Density-matrix conditions for a C₁₀H₁₀ non-Kekulé diradical with one square in the extended Hubbard model

The molecule is C₁₀H₁₀, with the SMILES [CH2]C(=C)C=C1C(=C)C=C1[CH2]. Its 10 carbons, numbered in that order, have one π orbital each, and the 10 bonds are 1–2–3, 4–5–6–7, 8–9–10, 2–4, 5–9 and 6–8. The Hamiltonian is H = −t Σ hᵢⱼ + U Σ nᵢ↑nᵢ↓ + V Σ (nᵢ − 1)(nⱼ − 1), where hᵢⱼ = Σσ (c†ᵢσ cⱼσ + h.c.) hops along a bond. Here t = 1, U = 3 and V = 0.5 on the bonds, so energies are in units of t.

We bound E₀, the lowest energy of this finite lattice model with 10 π electrons and any spin, by minimizing ⟨H⟩ under conditions that every two-electron density matrix obeys. The dual solutions are verified in interval arithmetic.

Bounds are rounded outwards (lower ones down, upper ones up). Gaps, gains and their percentages come from the printed numbers.

The Hückel levels are ±2.376, ±1.732, ±1, ±0.595 and 0 (twice), so 10 free electrons leave an open shell, with two in the two orbitals at 0. The best determinant found, which breaks spin symmetry with |n↑ − n↓| up to 0.79, gives E₀ ≤ −6.183 and a Lanczos vector of spin 0 over 63,504 determinants gives E₀ ≤ −6.854, a correlation energy of 0.671.

Averaged over spin rotations and the four permutations of the atoms that preserve H, the one- and two-electron density matrices have 1085 distinct entries, which fix ⟨H⟩ and are tied by ⟨Σnᵢ⟩ = 10 and ⟨c†c(Σnᵢ − 10)⟩ = 0. Condition D asks for ⟨A†A⟩ ≥ 0 for every combination A of products cc, which gives blocks of 55 singlet and 45 triplet pairs. Alone, it lets all 45 electron pairs take the ground state of two electrons with the one-body terms divided by 9, after the products of charges are expanded. That energy is at least −0.7154 for a singlet and −0.7142 for a triplet, so E₀ ≥ 5 + 45×(−0.7154) = −27.1930. This puts 6.03 electrons in one orbital.

Q does the same for c†c†, and G for c†c less a constant, with 100 charge and 100 spin operators. T1 and T2 ask for ⟨A†A + AA†⟩ ≥ 0 with A made of ccc or of c†cc, in which three-electron terms cancel; T2 has 1000 spin-½ and 450 spin-3/2 operators. Symmetry splits the blocks further.

conditions | largest block | seconds | E₀ ≥ | gap/correlation energy
DQ | 32 | 1.6 | −8.401 | 231%
DG | 54 | 3.8 | −7.178 | 48%
DQG | 54 | 4.6 | −7.132 | 41%
DQG + T1 | 147 | 18 | −6.966 | 17%
DQG + T2 terms within a bond | 54 | 4.7 | −7.132 | 41%
DQG + T2 terms on any two atoms | 148 | 8.3 | −7.030 | 26%
DQG + T1 + T2 | 448 | 200 | −6.920 | 9.8%

The optima found violate the missing conditions by these lowest eigenvalues, for A with a unit vector of coefficients over distinct products of spin orbitals.

optimum | Q (singlet, triplet) | G (charge, spin) | T1 (spin ½, 3/2) | T2 (spin ½, 3/2)
D | −3.9, −3.9 | −19, −24 | −4.0, −4.0 | −24, −24
DQ | imposed | −0.95, −0.25 | −0.26, −0.17 | −0.98, −0.36
DG | −0.053, −0.0074 | imposed | −0.058, −0.036 | −0.077, −0.045
DQG | imposed | imposed | −0.046, −0.034 | −0.063, −0.046
DQG + T1 | imposed | imposed | imposed | −0.016, −0.017

A most violated T2 operator at the DQG optimum has 3%, 42% and 55% of its weight on one, two and three atoms. Of the 0.212 that T1 and T2 gain together, T1 alone brings 78% and T2 within bonds 0%. Taking one block out of DQG lowers its unrounded bound by 0.958 for G's charge block, 0.232 for G's spin block, 0.042 for D's singlets, 0.042 for Q's singlets, 0.001 for D's triplets and 0.001 for Q's triplets. Some of the uncertified optimal moments compare with the symmetry-averaged trial state's as follows.

moment | DQ | DQG | all five | trial state
⟨n₁↑n₁↓⟩ | 0.071 | 0.079 | 0.082 | 0.084
⟨n₂↑n₂↓⟩ | 0.118 | 0.155 | 0.165 | 0.167
⟨n₄↑n₄↓⟩ | 0.105 | 0.132 | 0.139 | 0.143
⟨n₅↑n₅↓⟩ | 0.112 | 0.142 | 0.150 | 0.155
⟨n₆↑n₆↓⟩ | 0.111 | 0.147 | 0.158 | 0.161
⟨h₁₂⟩ | 1.122 | 1.120 | 1.117 | 1.129
⟨h₂₄⟩ | 0.727 | 0.797 | 0.792 | 0.765
⟨h₄₅⟩ | 1.333 | 1.354 | 1.369 | 1.404
⟨h₅₆⟩ | 0.621 | 0.665 | 0.652 | 0.632
⟨h₆₇⟩ | 1.265 | 1.301 | 1.312 | 1.328
⟨S₁·S₂⟩ | −0.434 | −0.309 | −0.288 | −0.287
⟨S₂·S₄⟩ | −0.189 | −0.155 | −0.140 | −0.122
⟨S₄·S₅⟩ | −0.496 | −0.380 | −0.375 | −0.384
⟨S₅·S₆⟩ | −0.139 | −0.102 | −0.098 | −0.087
natural occupation 4 | 1.813 | 1.748 | 1.730 | 1.750
natural occupation 5 | 1.000 | 1.000 | 1.000 | 1.000
natural occupation 6 | 1.000 | 1.000 | 1.000 | 1.000
natural occupation 7 | 0.187 | 0.252 | 0.270 | 0.250

As the electron number N varies, the first three rungs give these lower bounds.

N | best determinant | trial spin | E₀ ≤ | DQ | DG | DQG | last gap/correlation energy
8 | −7.452 | 0 | −8.325 | −9.672 | −8.658 | −8.608 | 32%
9 | −6.904 | 1/2 | −7.690 | −9.307 | −8.187 | −8.120 | 55%
10 | −6.183 | 0 | −6.854 | −8.401 | −7.178 | −7.132 | 41%
11 | −3.904 | 1/2 | −4.690 | −6.307 | −5.423 | −5.120 | 55%
12 | −1.452 | 0 | −2.325 | −3.672 | −3.118 | −2.608 | 32%